Power iteration with two-sided bounds for the spin-1/2 XXZ model on a strip of three triangles

The bonds ⟨ij⟩ are 1–2, 1–3, 2–3, 2–4, 3–4, 3–5, 4–5. H = Σ J [Δ SᵢᶻSⱼᶻ − SᵢˣSⱼˣ − SᵢʸSⱼʸ], in the sector whose total Sᶻ is N below its maximum. Enclose the lowest eigenvalue E₀ for
  (a) N = 2; J = 4; Δ = −2
  (b) N = 2; J = 4; Δ = 2
  (c) N = 2; J = 4 on 2–4 and 8 elsewhere; Δ = 1/2

Bounds are rounded outwards (lower ones down, upper ones up). Percentages come from the rounded numbers as printed.

(a) No off-diagonal element is positive, so by Perron–Frobenius some ground state is nonnegative and has every symmetry. Up to the site permutation (1 5)(2 4), the amplitudes (with their weights) are ψ₁ on ↓↓↑↑↑ (2), ψ₂ on ↓↑↓↑↑ (2), ψ₃ on ↓↑↑↓↑ (2), ψ₄ on ↓↑↑↑↓ (1), ψ₅ on ↑↓↓↑↑ (2), ψ₆ on ↑↓↑↓↑ (1). The weight w counts the configurations that share an amplitude. H is symmetric for the squared norm Σ wψ², and ⟨H⟩ = Σ wψ(Hψ)/Σ wψ². On the amplitudes, H acts as
  (Hψ)₁ = −2ψ₁ − 2ψ₂ − 2ψ₃ − 2ψ₅
  (Hψ)₂ = −2ψ₁ + 2ψ₂ − 2ψ₃ − 2ψ₄ − 2ψ₅
  (Hψ)₃ = −2ψ₁ − 2ψ₂ + 6ψ₃ − 2ψ₄ − 2ψ₅ − 2ψ₆
  (Hψ)₄ = −4ψ₂ − 4ψ₃ + 2ψ₄
  (Hψ)₅ = −2ψ₁ − 2ψ₂ − 2ψ₃ + 4ψ₅ − 2ψ₆
  (Hψ)₆ = −4ψ₃ − 4ψ₅ + 2ψ₆

For any positive ψ, E₀ lies between the least and the greatest ratio Hψ/ψ (Collatz–Wielandt), taken entry by entry. A well-chosen constant minus H amplifies the ground state. Apply 5 − H repeatedly, removing common factors. Each row gives valid bounds, rounded outwards, with the first entry that sets each, and the best are kept:
ψ | Hψ | least ratio | greatest ratio
(1, 1, 1, 1, 1, 1) | (−8, −6, −4, −6, −4, −6) | −8.0000 (ψ₁) | −4.0000 (ψ₃)
(13, 11, 9, 11, 9, 11) | (−84, −62, −56, −58, −52, −50) | −6.4616 (ψ₁) | −4.5454 (ψ₆)
(149, 117, 101, 113, 97, 105) | (−928, −686, −556, −646, −556, −582) | −6.2282 (ψ₁) | −5.5049 (ψ₃)
The last ψ has ⟨H⟩ = (−276544 − 160524 − 112312 − 72998 − 107864 − 61110)/(44402 + 27378 + 20402 + 12769 + 18818 + 11025) ≤ −5.8708.

Hence −6.2282 ≤ E₀ ≤ −5.8708, a gap of 9.2% of the trial energy's depth below the best unsymmetrized configuration (at −2). Numerically (uncertified) E₀ ≈ −5.8837, so the lower bound has 96% of the slack.

(b) Now
  (Hψ)₁ = 2ψ₁ − 2ψ₂ − 2ψ₃ − 2ψ₅
  (Hψ)₂ = −2ψ₁ − 2ψ₂ − 2ψ₃ − 2ψ₄ − 2ψ₅
  (Hψ)₃ = −2ψ₁ − 2ψ₂ − 6ψ₃ − 2ψ₄ − 2ψ₅ − 2ψ₆
  (Hψ)₄ = −4ψ₂ − 4ψ₃ − 2ψ₄
  (Hψ)₅ = −2ψ₁ − 2ψ₂ − 2ψ₃ − 8ψ₅ − 2ψ₆
  (Hψ)₆ = −4ψ₃ − 4ψ₅ − 2ψ₆

Apply 1 − H repeatedly:
ψ | Hψ | least ratio | greatest ratio
(1, 1, 1, 1, 1, 1) | (−4, −10, −16, −10, −16, −10) | −16.0000 (ψ₃) | −4.0000 (ψ₁)
(5, 11, 17, 11, 17, 11) | (−80, −122, −212, −134, −224, −158) | −16.0000 (ψ₁) | −11.0909 (ψ₂)
(85, 133, 229, 145, 241, 169) | (−1036, −1666, −2920, −1738, −3160, −2218) | −13.1243 (ψ₆) | −11.9862 (ψ₄)
The last ψ has ⟨H⟩ = −4106608/320458 ≤ −12.8148.

Hence −13.1243 ≤ E₀ ≤ −12.8148, a gap of 4.5% of the trial energy's depth below the best unsymmetrized configuration (at −6). Numerically E₀ ≈ −12.8297, so the lower bound has 95% of the slack.

(c) Now
  (Hψ)₁ = (3/2)ψ₁ − 4ψ₂ − 2ψ₃ − 4ψ₅
  (Hψ)₂ = −4ψ₁ − (3/2)ψ₂ − 4ψ₃ − 4ψ₄ − 4ψ₅
  (Hψ)₃ = −2ψ₁ − 4ψ₂ − (5/2)ψ₃ − 4ψ₄ − 4ψ₅ − 4ψ₆
  (Hψ)₄ = −8ψ₂ − 8ψ₃ − (3/2)ψ₄
  (Hψ)₅ = −4ψ₁ − 4ψ₂ − 4ψ₃ − (9/2)ψ₅ − 4ψ₆
  (Hψ)₆ = −8ψ₃ − 8ψ₅ − (3/2)ψ₆

Apply 2 − H repeatedly:
ψ | Hψ | least ratio | greatest ratio
(1, 1, 1, 1, 1, 1) | (−17/2, −35/2, −41/2, −35/2, −41/2, −35/2) | −20.5000 (ψ₃) | −8.5000 (ψ₁)
(7, 13, 15, 13, 15, 13) | (−263/2, −439/2, −535/2, −487/2, −519/2, −519/2) | −19.9616 (ψ₆) | −16.8846 (ψ₂)
(291, 491, 595, 539, 579, 571) | (−10067/2, −17505/2, −21579/2, −18993/2, −20795/2, −20497/2) | −18.1337 (ψ₃) | −17.2972 (ψ₁)
The last ψ has ⟨H⟩ = −47374769/2646618 ≤ −17.9001.

Hence −18.1337 ≤ E₀ ≤ −17.9001, a gap of 1.5% of the trial energy's depth below the best unsymmetrized configuration (at −5/2). Numerically E₀ ≈ −17.9027, so the lower bound has 99% of the slack.